Pairing of 14 active electrons in shells of a spherical metal cluster: quasi-spin bounds

The model keeps six levels (1s, 1p, 1d, 2s, 1f, 2p) at ε = 0, 1, 2.3, 2.9, 3.9, 5 (in model units), with room for Ω = 1, 3, 5, 1, 7, 3 time-reversed pairs. All 14 electrons are paired (seniority 0). With p_j pairs in level j, and S₊ = Σ S_j₊ creating a pair in any state,
H = 2 p₂ + 4.6 p₃ + 5.8 p₄ + 7.8 p₅ + 10 p₆ − G S₊S₋, G = 0.6.
Bound the lowest energy E in this sector.

Bounds are rounded outwards (lower ones down, upper ones up), and the terms that go into them to the safe side. Gaps come from the printed numbers, unless stated otherwise.

The levels are quasi-spins 1/2, 3/2, 5/2, 1/2, 7/2, 3/2, with S_j₊S_j₋ = p_j(Ω_j − p_j + 1). The Fermi sea p = (1, 3, 3, 0, 0, 0) gives E ≤ 19.8 − 0.6·(1·1 + 3·1 + 3·3) = 12. The total quasi-spin is ≤ 10, so its Casimir gives S₊S₋ ≤ 7·14 = 98 and E ≥ 19.8 − 0.6·98 = −39. The state φ that attains 98 fills each level to 7/20, and has energy (7/20)·119.4 − 58.8 ≤ −17.0.

Pair vibrations (RPA). Close the lowest two levels, with four pairs and energy 6. Let b = S_j₋/√Ω_j above and S_j₊/√Ω_j below. Then b†b is at most the number of excitations and [b, b†] ≤ 1, so Bogoliubov's sum of squares for true bosons, if stable, still bounds H from below. Give the bosons the coupling 0.11, and bound the other 0.49 of G by the Casimir. The modes solve
1/z + 3/(z − 2) + 5/(4.6 − z) + 1/(5.8 − z) + 7/(7.8 − z) + 3/(10 − z) = 1/0.11.
At z = 3.41 the left side is at most 0.29326 + 2.12766 + 4.20169 + 0.41842 + 1.59454 + 0.45524 < 1/0.11, so this chemical potential is stable, and the roots below that are ≤ 0.13 and 2.79. Their shifts from the closed levels give the zero-point energy, and the three extra pairs count at the chemical potential, so E ≥ 6 + 3·3.41 − (0.13 − 0) − (2.79 − 2) − 0.49·98 ≥ −32.8.

Schur complement. The state φ draws 7 of 20 places without replacement, so its energy variance is (7·13/19)·[877.32/20 − (119.4/20)²] ≤ 39.4. Orthogonal to φ the quasi-spin is ≤ 9, so S₊S₋ ≤ 6·13 and H ≥ 19.8 − 0.6·78 = −27. The lower root of (−17.01 − E)(−27 − E) = 39.4 gives E ≥ −30.1.

Two-level pieces. Write H as a sum of five pieces, each with one step of the spectrum and a share of G, so that E is at least the sum of their minima. With q pairs above level k, a piece is tridiagonal in q, for two quasi-spins that Perron–Frobenius makes maximal.
k | piece | quasi-spins | q | lowest ≥
1 | 2 q − 0.048 S₊S₋ | 1/2, 19/2 | 6 to 7 | 7.80
2 | 2.6 q − 0.198 S₊S₋ | 2, 8 | 3 to 7 | −6.28
3 | 1.2 q − 0.102 S₊S₋ | 9/2, 11/2 | 0 to 7 | −6.23
4 | 2 q − 0.168 S₊S₋ | 5, 5 | 0 to 7 | −10.88
5 | 2.2 q − 0.084 S₊S₋ | 17/2, 3/2 | 0 to 3 | −7.09
Piece 1 has diagonal (7.92, 9.632) and off-diagonal −0.048·(√91). Shifted by −7.80, its pivots are 0.120, 0.085 > 0.
Piece 2 has diagonal (−1.308, −1.084, −0.068, 1.74, 4.34) and off-diagonal −0.198·(√208, √360, √396, √280). Shifted by 6.28, its pivots are 4.97, 3.56, 2.24, 1.10, 0.63 > 0.
Piece 5 has diagonal (−6.468, −4.1, −1.396, 1.644) and off-diagonal −0.084·(√231, √288, √195). Shifted by 7.09, its pivots are 0.622, 0.370, 0.195, 1.7 > 0.
Summing all five, E ≥ −22.68.

Barta. No off-diagonal element of H is positive, so E is at least the least local energy Hψ/ψ of any ψ > 0. With the amplitude Π x_j^p_j on each placement of the 7 pairs, Hψ/ψ = Σ 2ε_j p_j − G[7 + (Σ p_j/x_j)(Σ (Ω_j − p_j) x_j)]. For x = 1, 0.86, 0.67, 0.6, 0.52, 0.45, the five lowest of the 250 fillings p and the highest are
(1, 3, 3, 0, 0, 0): 19.8 − 0.6·(7 + 8.966·6.93) ≥ −21.69
(1, 3, 2, 1, 0, 0): 21 − 0.6·(7 + 9.1402·7) ≥ −21.59
(1, 2, 4, 0, 0, 0): 22.4 − 0.6·(7 + 9.296·7.12) ≥ −21.52
(1, 2, 3, 1, 0, 0): 23.6 − 0.6·(7 + 9.47·7.19) ≥ −21.46
(1, 1, 5, 0, 0, 0): 25 − 0.6·(7 + 9.626·7.31) ≥ −21.42
(0, 3, 0, 0, 1, 3): 43.8 − 0.6·(7 + 12.079·8.07) ≥ −18.89
So E ≥ −21.69.

The projected BCS state (S₁₊ + 0.84 S₂₊ + 0.66 S₃₊ + 0.6 S₄₊ + 0.51 S₅₊ + 0.43 S₆₊)⁷|0⟩/7! has a squared norm of about 96.2, the t⁷ coefficient of (1 + t) (1 + 0.7056 t)³ (1 + 0.4356 t)⁵ (1 + 0.36 t) (1 + 0.2601 t)⁷ (1 + 0.1849 t)³. It has ⟨p⟩ ≈ 0.609, 1.55, 1.96, 0.345, 1.91, 0.623 and, from unrounded values, Σ 2ε_j⟨p_j⟩ ≤ 35.24 and ⟨S₊S₋⟩ ≥ 92.6105, so E ≤ 35.24 − 0.6·92.6105 ≤ −20.326. Barta's least and greatest local energies Hψ/ψ for a converged ψ > 0 (250 components, 20 ms) give −20.330 ≤ E ≤ −20.329, with ⟨p⟩ ≈ 0.610, 1.55, 1.98, 0.344, 1.89, 0.621. That upper bound is a gain of 32.329 on the sea, of which this projected state misses 0.0093%.

The column G = 0.6 gives the gap from each lower bound above to −20.329, as a share of that gain. The other two use their own gains, and retuned, unrounded bounds.
method | G = 0.15 | G = 0.6 | G = 2.4 | time
Casimir | 505% | 58% | 12% | <1 ms
bosons | 204% | 39% | 8.1% | 0.1 s
Schur | 452% | 30% | 0.33% | <1 ms
two-level pieces | 108% | 7.3% | 0.37% | 0.1 s
Barta | 74% | 4.2% | 0.17% | 50 ms